Weighted clusters for a compass–Heisenberg-type model on the hyperkagome lattice, K = (−1, −1, −1), J = 0.2

Spins 1/2 with Pauli matrices σ = (X, Y, Z) sit on the infinite hyperkagome lattice (corner-sharing triangles in three dimensions). Its 3D cell has six sites (A1 to A3, B1 to B3), and B1(0,0,1) is B1 shifted by (0,0,1) cells. Each cell's twelve bonds form three symmetry classes:
class 1, K₁ = −1: x-bonds A1–B1, A1–B2, A2–B1(0,0,1), A2–B3(−1,0,0), A3–B2(0,−1,0), A3–B3 (making chains)
class 2, K₂ = −1: y-bonds A1–A2, A1–A3, A2–A3 (making triangles)
class 3, K₃ = −1: y-bonds B1–B2, B1–B3(−1,0,−1), B2–B3(0,1,0) (making chains)
H = Σ K σᵞᵢσᵞⱼ + J Σ σᵢ·σⱼ counts each bond once, with J = 0.2. Here γ is the bond's own axis. Bound the ground-state energy per site, e.

Bounds are rounded outwards (lower ones down, upper ones up). Gaps and percentages come from the printed numbers.

Let k₁, k₂, k₃ be the means of ⟨σᵞσᵞ⟩ over each class and c₁, c₂, c₃ those of ⟨σ·σ⟩ over each class. Then e = −k₁ − 0.5 k₂ − 0.5 k₃ + 0.2 c₁ + 0.1 c₂ + 0.1 c₃. One bond is diagonal in Bell states, with levels 0.4, 1.2, −0.8, −0.8. Term by term, e ≥ −2 × 0.8 = −1.6000.

Any state bounds e from above. These repeat a unit along the given cell vectors, perhaps with commuting or disjoint gates on top, so that interval arithmetic can evaluate them on the infinite lattice.
optimized unit | repeated by | e ≤
six unentangled spins | (1,0,0) (0,1,0) (0,0,1) | −1 + 10⁻⁶
six spins with 12 commuting gates exp(−iθSᶻSᶻ), one a bond, in local axes | (1,0,0) (0,1,0) (0,0,1) | −1.0493
one 13-site and one 11-site cluster | (1,2,1) (1,0,1) (1,0,−1) | −1.0426
one 13-site and one 11-site cluster joined by five 4-site gates | (1,2,2) (1,0,0) (0,1,−1) | −1.0516

For Anderson's cluster bound, spread one cell's total couplings, −6 for k₁, −3 for k₂, −3 for k₃, 1.2 for c₁, 0.6 for c₂ and 0.6 for c₃, over the matching terms in a cluster, to make an operator W. Averaged over its symmetry copies, ⟨W⟩ = 6e in the ground state, so e ≥ λ/6 for its lowest eigenvalue λ. The weights can be tuned, and other terms added with weights that cancel over equivalent places, since neither changes that average. These are five of 38 clusters tried with tuned weights, each the best trade-off of bound and simplicity in its size range, except IV, picked as a weaker contrast:
I, a class-1 bond with four of its five neighbours: A1, B1, B2, A3, A2, A2(0,0,−1)
II, a class-1 bond with its five neighbours and one further site: A1, B1, B2, A3, A2, B3(−1,0,−1), A2(0,0,−1), A3(0,1,0)
III, B1 with its four neighbours and six further sites: B1, A1, A2(0,0,−1), B2, B3(−1,0,−1), A3, A3(0,0,−1), A2, A1(0,0,−1), A3(0,1,0), A3(−1,0,−1)
IV, a class-3 bond with its five neighbours and four further sites: B1, B2, A1, A2(0,0,−1), A3(0,1,0), B3(0,1,0), B3(−1,0,−1), A2(0,1,0), A3(0,0,−1), A2(1,1,0), A3(−1,0,−1)
V, A1 with its four neighbours and eight further sites: A1, A2, A3, B1, B2, B3(0,1,0), B3(−1,0,−1), A2(0,0,−1), A3(0,1,0), B3, B3(−1,0,0), A2(1,1,0), A3(−1,0,−1)

The table has certified lower bounds on e, with the number of free weights in brackets. The gap is from a row's best bound to the best trial state's energy, relative to that energy's magnitude, 1.0516.
cluster | sites | bonds by class | equal weights | tuned weights | added pair terms | added four-site terms | gap | seconds
I | 6 | 3+3+1 | −1.1287 | −1.0849 (8) | −1.0817 (22) | −1.0817 (70) | 2.9% | 0.4
II | 8 | 5+3+2 | −1.1153 | −1.0655 (14) | −1.0598 (49) | not run | 0.78% | 2
III | 11 | 6+6+2 | −1.1014 | −1.0600 (8) | −1.0578 (34) | not run | 0.59% | 8
IV | 11 | 8+2+3 | −1.0885 | −1.0731 (8) | −1.0710 (31) | not run | 1.8% | 5
V | 13 | 10+3+3 | −1.0995 | −1.0581 (12) | −1.0537 (45) | not run | 0.20% | 67
On V, tuned weights close 86% of the gap from −1.0995 and added pair terms 9.2%. The 8 sites of II beat the 11 of IV by 0.0112.

Number the sites of III from 1 to 11. Each row's terms share its weight evenly.
for | terms | equal weight | mean in a ground state of that W | tuned weight
k₁ | 1–2, 1–3 | −2 | 0.284 | −3.705
k₁ | 2–4, 3–5 | −2 | 0.402 | −1.187
k₁ | 4–10, 5–11 | −2 | 0.544 | −1.108
k₂ | 2–6, 3–7 | −1 | 0.859 | −2.167
k₂ | 2–8, 3–9 | −1 | 0.859 | −2.169
k₂ | 6–8, 7–9 | −1 | 0.997 | 1.336
k₃ | 1–4, 1–5 | −3 | 0.778 | −3
c₁ | 1–2, 1–3 | 0.4 | −0.373 | 0.947
c₁ | 2–4, 3–5 | 0.4 | −0.163 | −0.085
c₁ | 4–10, 5–11 | 0.4 | 0.109 | 0.338
c₂ | 2–6, 3–7 | 0.2 | 0.835 | 0.275
c₂ | 2–8, 3–9 | 0.2 | 0.835 | 0.277
c₂ | 6–8, 7–9 | 0.2 | 1.000 | 0.048
c₃ | 1–4, 1–5 | 0.6 | 0.897 | 0.6
Equal weights let k₁ be 0.284 on 1–2 but 0.544 on the equivalent 4–10. Tuning gives these two terms the weights −1.9 and −0.55, and both means become 0.245 in a mixture of the tuned W's lowest states. With these rounded weights, interval Cholesky factorization proves W ≥ −6.3610, so e ≥ −1.0602. The table's −1.0600 comes from a separate certificate, with the weights tuned to seven decimals.

That optimum still tells apart operators that the lattice makes equivalent. Added terms equalize the set below, the best of up to four tried, using two of the 26 further free weights.
added terms | mean beforehand | weight
Z₂Z₆, Z₃Z₇ | 0.043 | 0.0317
Z₂Z₈, Z₃Z₉ | 0.044 | 0.0316
Z₆Z₈, Z₇Z₉ | −0.024 | −0.0633
The 14 earlier weights are now −3.6024, −1.27, −1.1276, −2.1713, −2.1712, 1.3425, −3, 0.8957, −0.0417, 0.346, 0.2673, 0.2672, 0.0655, 0.6. With this rounding, W ≥ −6.3575, so e ≥ −1.0596, a gain of 0.0006. The table's −1.0578 comes from a separate certificate, with all 34 free weights tuned to seven decimals.

The best lower bound is the table's entry for V with added pair terms, whose certificate isn't printed. So −1.0537 ≤ e ≤ −1.0516, which is 0.0516 to 0.0537 below the unentangled state's −1. Diagonalizing 12 sites with periods (1,1,0) (1,0,1) (0,1,1) gives an uncertified −1.0519.
uncertified mean | optimum of cluster V | best trial state | difference × coefficient in e
k₁ | 0.1991 | 0.1805 | 0.0186
k₂ | 0.9264 | 0.9376 | −0.0056
k₃ | 0.9236 | 0.9358 | −0.0061
c₁ | −0.5837 | −0.6224 | −0.0077
c₂ | 0.9078 | 0.9336 | 0.0026
c₃ | 0.9638 | 0.9673 | 0.0004
The last column adds up to 0.0022, which differs from cluster V's gap of 0.0021 owing to rounding.

Retuning cluster III, without added terms, at other values of J gives these bounds, beside some of its uncertified means:
J | e ≥ | c₁ | c₂ | c₃
−0.4 | −1.9575 | 0.96 | 0.96 | 0.99
−0.2 | −1.5747 | 0.93 | 0.93 | 0.98
0 | −1.2192 | 0.59 | 0.64 | 0.96
0.4 | −1.0067 | −0.86 | 0.99 | 0.99
0.6 | −1.0077 | −1.14 | 0.98 | 0.99
1 | −1.4061 | −1.02 | −0.93 | −0.44
Used as a trial state at another J, the original ground state has energy e + (c₁ + 0.5 c₂ + 0.5 c₃)(J − 0.2), which can't be below that row's bound. Since e ≤ −1.0516, J = 0.4 gives c₁ + 0.5 c₂ + 0.5 c₃ ≥ (−1.0067 + 1.0516)/0.2 ≥ 0.224 and J = 0 gives c₁ + 0.5 c₂ + 0.5 c₃ ≤ (−1.2192 + 1.0516)/(−0.2) ≤ 0.838.